The mixture A₄B in a three-dimensional trap, with Gaussian forces

Four bosons A of mass 1 and one particle B of mass 6 move in ℝ³, each with p²/2m + ½mx² (ħ = ω = 1). A pair at distance r has V = 0.5 exp(−r²) for AA and V = exp(−r²) for AB. E is the ground-state energy.

Bounds, including those on the pairs' levels, are rounded outwards (lower ones down, upper ones up). The gap and its percentage come from the printed numbers.

The total mass is 4 + 6 = 10. Post's identity makes H − 3/2 a sum of pair terms ½wp² + ½kr² + V, with k = mm′/10 and w = (m + m′)²/(10mm′). Bazley's projection certifies their levels.
pair | number | k | w | √(wk) | first order | level ≥
AA | 6 | 1/10 | 2/5 | 0.2000 | 0.3000 + 0.0962 | 0.3769
AB | 4 | 3/5 | 49/60 | 0.7000 | 1.0500 + 0.3136 | 1.3268
So E ≥ 1.5 + 6 × 0.3769 + 4 × 1.3268 = 9.0686.

The internal kinetic energy of A₄ can be reshared, since any normalized mix of pᵢ − P/N, pⱼ − P′/N′ and two species' relative momentum is conjugate to r, with P and P′ their total momenta. A share s from N bosons of total mass M gives like pairs w = 4s/M, and n unlike pairs √w = Σ√(s(N − 1)²/Mn) + √((M + M′)²/10MM′n). A gives 0.39 (was 2/5) to AA and 0.61 (was 3/5) to AB (0.19 s to optimize).
pair | w, rounded down | √(wk) | first order | level ≥
AA | 0.39 × 1 ≥ 0.39000 | 0.19748 | 0.2962 + 0.0974 | 0.3739
AB | [√(0.61 × 9/16) + √(5/48)]² ≥ 0.82540 | 0.7037 | 1.0556 + 0.3122 | 1.3314
Now E ≥ 1.5 + 6 × 0.3739 + 4 × 1.3314 = 9.0690.

From above take exp(−½Σar²), with a = 0.076 for AA and 0.48 for AB. A pair has ⟨r²⟩ = (3/2)R and ⟨exp(−r²)⟩ = (1 + R)^(−3/2), where R is its resistance in a network of conductances a. Modes within A have stiffness 4 × 0.076 + 1 × 0.48 = 0.784. Energies are rounded up.
pair | R | (3/4)a(1/m + 1/m′) | (3/4)kR | ⟨V⟩ | all such pairs
AA | 2/0.784 ≈ 2.551 | 0.11400 | 0.19133 | 0.07473 | 2.28036
AB | (3/4)/0.784 + 1/1.920 ≈ 1.477466 | 0.42000 | 0.66486 | 0.25645 | 5.36524
With the centre of mass, E ≤ 9.1456.

So 9.0690 ≤ E ≤ 9.1456. The gap 0.0766 is 5.2% of the trial state's Σ|⟨V⟩| = 1.47, and resharing gained little. Gaussians of the unrounded widths overshoot the reshared levels by totals of 0.0409 for AA and 0.0356 for AB, leaving 0.0001 for the trial state's extra kinetic energy and rounding.

Changing only AB gives:
V for AB | A's share to AB | Post | reshared | upper
−exp(−r²) | 0.82 | 6.555 | 6.682 | 6.783
0.5 exp(−r²) | 0.66 | 8.551 | 8.557 | 8.613
2 exp(−r²) | 0.53 | 9.913 | 9.919 | 10.116